Three lower bounds compared for a Coulomb-plus-cubic potential in three dimensions

(a) A particle in three dimensions has H = −∇² + V with V = r³/4 − 1/r (ħ²/2m = 1). E₀ is its lowest energy with angular momentum ℓ = 1. Bound E₀ by a solvable potential, by a factorization and by Temple's inequality.
(b) As in (a), with V = r³/4 − 6/r.

Bounds are rounded outwards (lower ones down, upper ones up), and energy variances are rounded up. Gaps, percentages and ratios of misses come from the rounded numbers as printed.

(a) Writing ψ = rYf(r), with Y a spherical harmonic, makes f a radial function in 5 dimensions, with ∇²f = f″ + 4f′/r and weight r⁴.

The Coulomb potential V₀ = −4/r has levels eₙ = −4/(n + 2)². Since
  r(V − V₀ − 48/17) = r⁴/4 − 48r/17 + 3 = (1/4)(r² − 2)² + (r − 24/17)² + 2/289 ≥ 0
min–max gives E₀ ≥ −1 + 48/17 = 31/17.

For real W(r), integrating ‖f′ + Wf‖² by parts gives H = A†A + U, with A = d/dr + W and U = V + div W − W², where div W = W′ + 4W/r (it is enough to treat f that vanish near r = 0). As A†A ≥ 0, E₀ ≥ inf U, and a number lies under U if the difference can be written with no negative term. With W = kr + b + a/r, U = r³/4 − k²r² − 2bkr − 2ak − b² + 5k + (−2ab + 4b − 1)/r + (3a − a²)/r², and inf U is largest near a = 0.333, b = −0.412 and k = 1.02. For W = r − 3/8 + 5/(16r),
  div W = 5 − 3/(2r) + 15/(16r²) and W² = r² − 3r/4 + 49/64 − 15/(64r) + 25/(256r²)
  U = r³/4 − r² + 3r/4 + 271/64 − 145/(64r) + 215/(256r²)
  r²(U − 559/200) = r⁵/4 − r⁴ + 3r³/4 + 2303r²/1600 − 145r/64 + 215/256 = (r − 17/20)²[(1/4)r(r − 7/4)² + (3/10)(r − 313/160)² + 3309/256000] + 377r/128000 + 817/800000 ≥ 0
so E₀ ≥ 559/200 > 2.79.

Let E₁ be the next level in this sector. The isotonic potential V₀ = r² − 59/(400r²) has levels eₙ = 4n + 49/10. Since
  r²(V − V₀ + 11/4) = r⁵/4 − r⁴ + 11r²/4 − r + 59/400 = (r − 13/5)²[(169/590)(r − 59/260)² + r³/4 + 4r²/295] + (1/32)(r − 89/125)² + 7987/250000 ≥ 0
min–max gives E₁ ≥ 89/10 − 11/4 = 123/20 > 6. If E₁ ≥ ρ, then (H − E₀)(H − ρ) ≥ 0, so a state of mean energy η < ρ and variance σ² gives Temple's bounds η − σ²/(ρ − η) ≤ E₀ ≤ η.

For f = φ = e^(−3r/2), (H + 9/4)f = (r³/4 + 5/r)φ. Averaging over the normalized φ², ⟨rⁿ⁺¹⟩/⟨rⁿ⟩ = (n + 5)/3, so ⟨1/r²⟩ = 3/4, ⟨1/r⟩ = 3/4, ⟨r²⟩ = 10/3, ⟨r³⟩ = 70/9 and ⟨r⁶⟩ = 5600/27. Then
  (f, (H + 9/4)f) = ⟨r³/4 + 5/r⟩ = 35/18 + 15/4 = 205/36
  ‖(H + 9/4)f‖² = ⟨r⁶/16 + 5r²/2 + 25/r²⟩ = 350/27 + 25/3 + 75/4 = 4325/108
so η = −9/4 + 205/36 = 31/9 and σ² = 4325/108 − (205/36)² = 9875/1296. Thus E₀ ≥ 31/9 − (9875/1296)/(6 − 31/9) = 511/1104 > 0.46.

So 2.79 ≤ E₀ ≤ 3.45, a gap of 29% of the kinetic energy (2.29). Numerically (uncertified) E₀ ≈ 2.855. On the same scale the lower bounds 1.82, 2.79 and 0.46 miss it by 45%, 2.8% and 105%, and the upper by 26%. Here the factorization comes 1.035/0.065 ≈ 16 times closer than the solvable potential.

(b) The Coulomb potential V₀ = −20/(3r) has levels eₙ = −100/(9(n + 2)²). Since
  r(V − V₀ − 7/8) = r⁴/4 − 7r/8 + 2/3 = (r − 1)²(r²/4 + 11r/24 + 2/3) + r³/24 ≥ 0
min–max gives E₀ ≥ −25/9 + 7/8 = −137/72.

With W = kr + b + a/r, U = r³/4 − k²r² − 2bkr − 2ak − b² + 5k + (−2ab + 4b − 6)/r + (3a − a²)/r², and inf U is largest near a = 0.157, b = 1.07 and k = 0.595. For W = 9r/16 + 9/8 + 1/(8r),
  div W = 45/16 + 9/(2r) + 3/(8r²) and W² = 81r²/256 + 81r/64 + 45/32 + 9/(32r) + 1/(64r²)
  U = r³/4 − 81r²/256 − 81r/64 + 45/32 − 57/(32r) + 23/(64r²)
  r²(U + 719/512) = r⁵/4 − 81r⁴/256 − 81r³/64 + 1439r²/512 − 57r/32 + 23/64 = (r − 1/2)²[(r − 3/2)²(r/4 + 159/256) + (1/16)(r − 3/4)²] + 5/4096 ≥ 0
so E₀ ≥ −719/512 > −1.405.

The isotonic potential V₀ = 81r²/64 − 95/(64r²) has levels eₙ = (9/8)(4n + 15/4). Since
  r²(V − V₀ + 33/5) = r⁵/4 − 81r⁴/64 + 33r²/5 − 6r + 95/64 = (r − 1/2)²[(1/4)r(r − 3)² + (31/64)(r − 213/62)² + 1169/19840] + 29r/640 + 207/5120 ≥ 0
min–max gives E₁ ≥ 279/32 − 33/5 = 339/160 > 2.

For f = φ = e^(−2r), (H + 4)f = (r³/4 + 2/r)φ. Averaging over the normalized φ², ⟨rⁿ⁺¹⟩/⟨rⁿ⟩ = (n + 5)/4, so ⟨1/r²⟩ = 4/3, ⟨1/r⟩ = 1, ⟨r²⟩ = 15/8, ⟨r³⟩ = 105/32 and ⟨r⁶⟩ = 4725/128. Then
  (f, (H + 4)f) = ⟨r³/4 + 2/r⟩ = 105/128 + 2 = 361/128
  ‖(H + 4)f‖² = ⟨r⁶/16 + r² + 4/r²⟩ = 4725/2048 + 15/8 + 16/3 = 58463/6144
so η = −4 + 361/128 = −151/128 and σ² = 58463/6144 − (361/128)² < 1.57. Thus E₀ ≥ −151/128 − 1.57/(2 + 151/128) > −1.674.

So −1.405 ≤ E₀ ≤ −1.179, a gap of 5.8% of the kinetic energy (3.92). Numerically (uncertified) E₀ ≈ −1.3140. On the same scale the lower bounds −1.903, −1.405 and −1.674 miss it by 15%, 2.3% and 9.2%, and the upper by 3.4%. Here the factorization comes 0.36/0.091 ≈ 4.0 times closer than Temple's inequality.